A Delsarte–Yudin test of the axes through an extended cyclic code of length 5 and dimension 3 over GF(3) as a ground state of 1/(r² + 1) on ℝP⁹

N = 27 undirected axes in ℝ¹⁰ act as classical particles. Two at an angle θ have the distance r = sin θ. The energy E sums 1/(r² + 1) over all 351 pairs, and E₀ is its minimum. The candidate is the axes through the sequences of length 4 over GF(3) that obey the linear recurrence with characteristic polynomial z³ + 2z² + z + 2, each followed by its sum, with each symbol replaced by a vertex of an equilateral triangle centred at 0 and the whole vector normalized.

Bounds are rounded outwards (lower ones down, upper ones up). Unlike other decimals, differences from a bound (also as percentages) use its printed value.

Words that differ in w places have the inner product 1 − (3/10)w. The code is linear, and listing it gives each word's partners as 4 at w = 2, 8 at w = 3, 12 at w = 4, 2 at w = 5. For axes these inner products are squared.

With t = cos²θ, a pair has f(t) = 1/(2 − t). The zonal polynomials of ℝP⁹ are P₁ = (10t − 1)/9, P₂ = (56t² − 24t + 1)/33, P₃ = (1344t³ − 1120t² + 210t − 5)/429, … Decimals are calculated from unrounded values, and then rounded.
t | partners n | f | P₁ | P₂ | P₃
1/100 | 8 | 100/199 | −1/10 | 29/1250 | −2851/406250
1/25 | 12 | 25/49 | −1/15 | 27/6875 | 8823/2234375
4/25 | 4 | 25/46 | 1/15 | −293/6875 | 28297/2234375
1/4 | 2 | 4/7 | 1/6 | −1/22 | −1/286
So E/N = ½ Σ n f = 1509281/224273. The candidate's structure factors S_k = 1 + Σ n P_k are S₁ = 0, S₂ = 6678/6875, S₃ = 462474/446875, so it's a 1-design. Any configuration's S_k are sums of squares, and for h = Σ c_k P_k,
2E/N = 27c₀ − h(1) + Σ n (f − h) + Σ_(k≥1) c_k S_k.
A bound needs h ≤ f and c₁, c₂, … ≥ 0.

Interpolating f at its own 1/100, 1/100, 1/25, 1/25, 4/25, 4/25, 1/4, 1/4 gives Newton coefficients 100/199, 10000/39601, 0.1288362, 0.06573274, 0.03572431, 0.01941539, 0.01109451, 0.006339718, and h = 0.5288473 + 0.2886197 P₁ + 0.1206124 P₂ + 0.0425251 P₃ + 0.01304573 P₄ + 0.003366933 P₅ + 0.0006438812 P₆ + (6.616771×10⁻⁵) P₇. It proves E₀/N ≥ 6.64057, and misses the candidate by (c₂S₂ + c₃S₃ + c₄S₄ + c₅S₅ + c₆S₆ + c₇S₇)/2 ≈ 0.0891.

With S₁ = 0 the 26 partners have the mean t = 17/260, so Jensen's inequality suggests a tangent nearby. At t = 1/15, f = 15/29 and f′ = 225/841, so the tangent is h = 885/1682 + (405/1682) P₁. The slack f − h = (225/841)(t − 1/15)²/(2 − t) is nonnegative on [0, 1). Hence E₀/N ≥ (27c₀ − h(1))/2 = (27 × 885/1682 − 645/841)/2, and
6.71967 ≤ E₀/N ≤ 6.72966.

These bounds differ by 0.00999, which is 6.9% of the 0.145 saved over random positions. Of the slack, 17.3% comes from t = 1/100, 5.8% from t = 1/25, 25.4% from t = 4/25 and 51.5% from t = 1/4. The candidate is not a ground state: numerical descent reaches a verified E/N ≤ 6.72038, which is below the candidate's E/N by 0.00928, or 93% of the gap. So 6.71967 ≤ E₀/N ≤ 6.72038.